Six quantum particles joined as a network of 9 bonds: bounds from springs

Six distinguishable particles of mass 1, except that numbers 1, 2, 3 and 4 have mass 10, move in the three-dimensional continuum at zero total momentum. They are bonded along 12, 14, 15, 23, 25, 34, 35, 45, 56, and H = Σpᵢ²/2mᵢ + Σ_bonds v(r), with ħ = 1. Bound the ground-state energy E for v = −1/r and v = r⁶.

Bounds are rounded outwards (lower ones down, upper ones up), and the constants in their formulas in the safe direction. Percentages come from the printed numbers.

If the kinetic energy is at least Σap², with each p conjugate to its bond, then E is at least the sum of the lowest levels e(a) of ap² + v. The naive split divides each particle's 1/2m equally among its bonds. Any springs kr²/2 on the bonds give a split that wastes nothing: if their ground state has ⟨r²⟩ = (3/2)D on a bond, then a = kD²/2 and p = Σₗ⟨rₗ·r⟩pₗ/⟨r²⟩ (optimized Hall–Post). In the tables D, a and e are rounded down in turn, and sums count each bond of a row. For k = 1 the normal modes' z = ω² solve (10z − 3)²(2z − 1)(10z² − 61z + 42) = 0, and are 0.300, 0.300, 0.500, 0.791, 5.31, so Σω = ΣD ≈ 4.996.
bonds | naive a | D | a
12, 14, 23, 34 | 1/60 + 1/60 = 1/30 | 0.32399 | 0.05248
15, 25, 35, 45 | 1/60 + 1/10 = 7/60 | 0.60803 | 0.18485
56 | 1/10 + 1/2 = 3/5 | 1.26798 | 0.80388

For v = −1/r, scaling gives e(a) = −0.25/a. The best springs obey k ∝ 1/D^(3/2), solved by iteration (0.06 s) and rounded.
bond | naive e | e at k = 1 | tuned k | D | a | e
12 (×4) | −7.500 | −4.764 | 1 | 0.3745 | 0.0701 | −3.567
15 (×4) | −2.143 | −1.353 | 0.098 | 1.7621 | 0.1521 | −1.644
56 | −0.417 | −0.311 | 0.0018 | 25.2490 | 0.5737 | −0.436
Summing over bonds gives E ≥ −38.989 (naive), −24.779 (k = 1) and −21.280 (tuned k). Parabolas α + 31.8 kr²/2 that touch v lie above it, so envelope theory gives Σα + (3/2)Σω ≤ −28.351 + 3.352 × √31.8, and E ≤ −9.448. A Gaussian with variances sD has ⟨H⟩ ≤ 0.83789/s − 7.7780/√s, so E ≤ −18.050 at s = 0.0464. Write it as exp(−ρ²/4s). Any function of this hyperradius ρ sees at most −0.22344∇² − 28.587/ρ in 15 dimensions, the operator that reproduces those terms, so E ≤ −18.660. A sum of 50 Gaussians reaches −20.106 (8.6 s).
Thus −21.280 ≤ E ≤ −20.106. Relative to the best upper bound, the three splits fall short by 94%, 23% and 5.8%, and the envelope misses by 53%. Tuning the springs closes 75% of the gap left at k = 1.

For v = r⁶, scaling gives e(a) ≥ 4.33859 a^(3/4). The best springs obey k ∝ D², solved by iteration (0.05 s) and rounded.
bond | naive e | e at k = 1 | tuned k | D | a | e
12 (×4) | 0.338 | 0.4757 | 0.21 | 0.60857 | 0.03888 | 0.3798
15 (×4) | 0.866 | 1.2231 | 0.48 | 0.91175 | 0.19950 | 1.2951
56 | 2.957 | 3.6833 | 1 | 1.31071 | 0.85898 | 3.8711
Summing over bonds gives E ≥ 7.773 (naive), 10.4785 (k = 1) and 10.5707 (tuned k). Parabolas α + 4.83 kr²/2 that touch v lie below it, so envelope theory gives Σα + (3/2)Σω ≥ −3.923 + 5.358 × √4.83, and E ≥ 7.852. A Gaussian with variances sD has ⟨H⟩ ≤ 1.3397/s + 649.44 s³, so E ≤ 11.031 at s = 0.162. Functions of its hyperradius see at most −0.35726∇² + 0.13405 ρ⁶ in 15 dimensions, so E ≤ 10.876. A sum of 50 Gaussians reaches 10.702 (3.4 s).
Thus 10.5707 ≤ E ≤ 10.702. Relative to the best upper bound, the three splits fall short by 27%, 2.1% and 1.2%, and the envelope misses by 27%. Tuning the springs closes 41% of the gap left at k = 1.